One qubit and two modes with transverse and quadrature coupling

With Pauli matrices X, Y, Z and untruncated oscillators a and b, in units of a's quantum,
H = 0.5Z + a†a + 0.5b†b + 0.8X(a + a†) + [0.4iYb† + h.c.].
Bound the ground energy E from below, by sums of squares and by constraints on the ground state's moments.

Bounds are rounded outwards (lower ones down, upper ones up). Gaps and percentages come from the printed numbers, unless stated otherwise.

H is real and commutes with Z(−1)^(a†a + b†b). A Ritz state with up to 10 quanta gives E ≤ −0.9562476, which is S ≈ 0.456 below the uncoupled level at −0.500. Dropping the squares A†A with A = 0.8X + a and 0.5A†A with A = 0.8iY + b leaves −0.96 + 0.5Z, so E ≥ −1.4600, a gap of 1.1 S.

Any other squares A†A may be dropped too, if what remains acts on the qubit alone. Letting A combine a, a†, b, b† and qubit operators of the same symmetry gives −1.0837, closing 75% of that gap. Further terms in A, the best pair first:
Za and Za†: −0.9814, 95% closed (in their place, the pair with Zb would reach about −1.0069).
Zb and Zb†: −0.9689, 97% closed.

Pruned and rounded, such a certificate is H = R + Σ Qᵢⱼvᵢ†vⱼ, with Q positive semidefinite and given by its lower triangle:
v = (X, iY, a, a†, b, b†, Za, Za†),
Q = [0.268; −0.28, 0.591; 0.182, −0.027, 0.311; 0.034, −0.058, −0.021, 0.02; −0.099, 0.261, −0.014, −0.038, 0.448; 0.099, −0.139, 0.038, 0.014, 0, 0.052; −0.116, 0.449, 0.03, 0.003, 0.029, −0.109, 0.612; −0.085, 0.135, −0.003, −0.03, 0.109, −0.029, 0.021, 0.057].
Expanding reproduces H's terms with oscillators, for example:
Xa: 0.182 + 0.034 + 0.449 + 0.135 = 0.8
iYb: −0.261 − 0.139 = −0.4
a†a: 0.311 + 0.02 + 0.612 + 0.057 = 1
b†b: 0.448 + 0.052 = 0.5
iYa: 0.116 − 0.085 + 0.027 − 0.058 = 0
Xb: −0.099 + 0.099 = 0
a²: −0.021 + 0.021 = 0
ab: 0.038 − 0.038 = 0
b†a: −0.014 + 0.014 = 0
Za²: −0.003 + 0.003 = 0
What remains is R = −0.988, so E ≥ −0.988. This short version closes 94% of the first gap.

Allowing every A that is linear in the oscillators is the same as minimizing ⟨H⟩ over moments of degree 2 with all ⟨A†A⟩ ≥ 0, and gives −0.9689. An eigenstate also has ⟨[H, O]⟩ = 0, which that optimum violates. Of the most violated cases, these four gain most, with shares from unrounded bounds:
[H, Xa] = −0.8 − Xa + iYa − 0.8(Zab − Zb†a) has the mean 0.064. Imposed alone, it closes 18% of what is left.
[H, iYa] = −0.8Z + Xa − iYa − 1.6(Za² + Za†a) has the mean 0.050. Imposed alone, it closes 2.0% of what is left.
[H, Xb] = 0.4Z − 0.5Xb + iYb − 0.8(Zb² − Zb†b) has the mean −0.0068. Imposed alone, it closes under 1% of what is left.
[H, iYb] = 0.4 + Xb − 0.5iYb − 1.6(Zab + Za†b) has the mean 0.0030. Imposed alone, it closes under 1% of what is left.
A ground state has ⟨O†[H, O]⟩ ≥ 0 as well, since O cannot lower its energy. The cases that limit the fourth moments are
O = a²: ⟨1.6Xa†²a + 2a†²a²⟩ ≤ 0.
O = ab: ⟨0.4iYa†b†a + 0.8Xa†b†b + 1.5a†b†ab⟩ ≤ 0.
O = b²: ⟨0.8iYb†²b + b†²b²⟩ ≤ 0.

In the table O runs over the products whose commutator fits the degree, and ⟨Oᵢ†[H, Oⱼ]⟩ is a positive matrix.
constraints | moments | lower bound | gap/S | time
degree 2: squares | 17 | −0.9689 | 0.028 | 10 ms
and [H, O] | 17 | −0.9625 | 0.014 | 20 ms
and O†[H, O] | 17 | −0.9625 | 0.014 | 30 ms
degree 4: squares alone | 75 | −0.9689 | 0.028 | 70 ms
and O†[H, O] for O = a², ab, b² | 75 | −0.95656 | 6.9e-4 | 50 ms
and [H, O] | 75 | −0.95643 | 4.0e-4 | 50 ms
and O†[H, O] | 75 | −0.9562493 | 3.7e-6 | 0.1 s
Squares of degree 4 alone gain nothing, as their quartic terms cannot cancel. The solver's residuals are bounded with the ground state's ‖aᵏψ‖ ≤ 0.8ᵏ and ‖bᵏψ‖ ≤ 0.8ᵏ, which follow from taking those powers for O. Maximizing ⟨H⟩ under the last row's constraints gives E ≤ −0.95565 with no trial state.

With ⟨H⟩ held below the Ritz bound, the sixth row encloses these moments of the equal mixture of ground states:
moment | first row's optimum (uncertified) | proved
⟨Z⟩ | −0.582 | [−0.5987, −0.5977]
⟨Xa⟩ | −0.532 | [−0.4958, −0.4950]
⟨iYb⟩ | 0.239 | [0.226, 0.228]
⟨a²⟩ | 0.425 | [0.3960, 0.3967]
⟨a†a⟩ | 0.316 | [0.2760, 0.2770]
⟨b†b⟩ | 0.097 | [0.080, 0.082]